Order of two Bloch levels at Γ in a rectangular lattice with plane group p2mg

A particle in the infinite continuum has H = −∇² + V, with

V = 0.8 C₁ − 0.8 C₂
C₁ = cos y
C₂ = sin x sin y

The coordinates are the phases bᵢ·r of the cell's reciprocal basis, so ∇² = ∂x² + 1.5∂y², with energies in units of ħ²b₁²/2m. Reciprocal vectors G = (h, j) have integer entries, and |G|² = h² + 1.5j².

At Bloch vector k = (0, 0), sector A is odd under (x, y) → (−x, −y) and (x + π, −y). Sector B is odd under (−x + π, y) and (x + π, −y). Bound their lowest levels, E_A and E_B, and Δ = E_B − E_A.

Bounds are rounded outwards (lower ones down, upper ones up). Percentages and bounds on Δ come from the printed numbers.

Term by term V ≥ −(0.8×1 + 0.8×1) = −1.6, and subdividing the cell proves V ≥ v = −1.14.

Sector A has symmetrized waves of kinetic energy 1, 1.5, 2.5, …, of which six are needed.

function | kinetic energy t | mean square
f₁ = sin x | 1 | 1/2
f₂ = sin y | 1.5 | 1/2
f₃ = sin x cos y | 2.5 | 1/4
f₄ = cos 2x sin y | 5.5 | 1/4
f₅ = sin 2y | 6 | 1/2
f₆ = sin x cos 2y | 7 | 1/4

C₁f₁ = f₃
C₂f₁ = (1/2) f₂ − (1/2) f₄
Vf₁ = −0.4 f₂ + 0.8 f₃ + 0.4 f₄
C₁f₂ = (1/2) f₅
C₂f₂ = (1/2) f₁ − (1/2) f₆
Vf₂ = −0.4 f₁ + 0.4 f₅ + 0.4 f₆

So f₁ has energy θ = 1, and squared couplings (after normalization) w₂ = 0.4² = 0.16, w₃ = 0.8²/2 = 0.32 and w₄ = 0.4²/2 = 0.08. Orthogonal to f₁ and f₂, H ≥ t + v ≥ 2.5 − 1.14 = 1.36. So E = 0.461 is a lower bound if the Schur complement of H − E on f₁ and f₂ is nonnegative. Each other function lowers that by at most the product of its couplings over t + v − E, which leaves 1/2 × [[a, b], [b, c]], with
a = 0.539 − 0.32/0.899 − 0.08/3.899 ≥ 0.1625
c = 1.039 − 0.16/4.399 − 0.08/5.399 ≥ 0.9878
b = −0.4
As a > 0 and ac ≥ b², E_A ≥ 0.461. From above, f₁ + u f₂ has energy (1 − 0.8 u + 1.5 u²)/(1 + u²), and u = 0.55 gives E_A ≤ 0.779.

Sector B starts at t = 1, 2.5, 5.5, …, of which five are needed.

function | t | mean square
g₁ = cos x | 1 | 1/2
g₂ = cos x cos y | 2.5 | 1/4
g₃ = sin 2x sin y | 5.5 | 1/4
g₄ = cos x cos 2y | 7 | 1/4
g₅ = sin 2x sin 2y | 10 | 1/4

C₁g₁ = g₂
C₂g₁ = (1/2) g₃
Vg₁ = 0.8 g₂ − 0.4 g₃
C₁g₂ = (1/2) g₁ + (1/2) g₄
C₂g₂ = (1/4) g₅
Vg₂ = 0.4 g₁ + 0.4 g₄ − 0.2 g₅

Here θ = 1, and w₂ = 0.8²/2 = 0.32 and w₃ = 0.4²/2 = 0.08. Keeping g₁ and g₂, with E = 0.786 below 5.5 − 1.14:
a = 0.214 − 0.08/3.574 ≥ 0.1916
c = 0.857 − 0.08/5.074 − 0.02/8.074 ≥ 0.8387
b = 0.4
As a > 0 and ac ≥ b², E_B ≥ 0.786. From above, g₁ + u g₂ has energy (1 + 0.8 u + 1.25 u²)/(1 + 0.5 u²), and u = −0.47 gives E_B ≤ 0.811.

So far 0.007 ≤ Δ ≤ 0.35, which already puts A lower. Now let P project on a sector's n functions of least kinetic energy, listed above or not. Ritz's upper bound ignores the rest. Schur's lower bound keeps the couplings to them, but lowers V to −1.14 among them. Aronszajn's lowers W = V + 1.14 ≥ 0 to WP(PWP)⁻¹PW, and also bounds the second level, which Temple's inequality needs.

sector | n | Ritz (upper) | Schur | Aronszajn | Temple | (upper − best lower)/splitting | time
A | 1 | 1.00 | 0.10 | 0.26 | no bound | 424% | 3 ms
A | 3 | 0.642 | 0.611 | 0.613 | 0.515 | 17% | 3 ms
A | 7 | 0.61823 | 0.61751 | 0.61754 | 0.61217 | 0.39% | 3 ms
A | 16 | 0.61759440 | 0.61759436 | 0.61759436 | 0.61759356 | 2.3×10⁻⁵% | 4 ms
B | 1 | 1.00 | 0.57 | 0.66 | 0.57 | 195% | 3 ms
B | 3 | 0.7953 | 0.7916 | 0.7918 | 0.7839 | 2.0% | 3 ms
B | 7 | 0.792304 | 0.792287 | 0.792287 | 0.792185 | 0.0097% | 3 ms
B | 16 | 0.79228847 | 0.79228845 | 0.79228845 | 0.79228840 | 1.1×10⁻⁵% | 3 ms

Hence 0.17469405 ≤ Δ ≤ 0.17469411, and A is lower. Among all the levels at this k (uncertified), E_A is band 2 and E_B is band 3.

First-order perturbation theory gives Δ = 0, missing the splitting. Second order gives 1 − 0.16/0.5 − 0.32/1.5 − 0.08/4.5 ≈ 0.449 for A, which is provably too low, by about 97% of |Δ|. For B it gives 1 − 0.32/1.5 − 0.08/4.5 ≈ 0.769, which is provably too low, by about 13% of |Δ|.

Against E_A ≈ 0.6175944, at n = 7 the Ritz value, 0.6182225, is 0.0006281 too high and the Schur bound, 0.6175138, is 0.0000806 too low. The omitted part of the state has mean kinetic energy 10.2 and mean potential −0.1 (uncertified), where the bound assumes −1.14. Giving every omitted function the least of their kinetic energies, 10, makes the Schur bound 0.6174899, which multiplies its error by 1.3. Using the floor −1.6 instead makes the Schur bound 0.6174726, which multiplies its error by 1.5.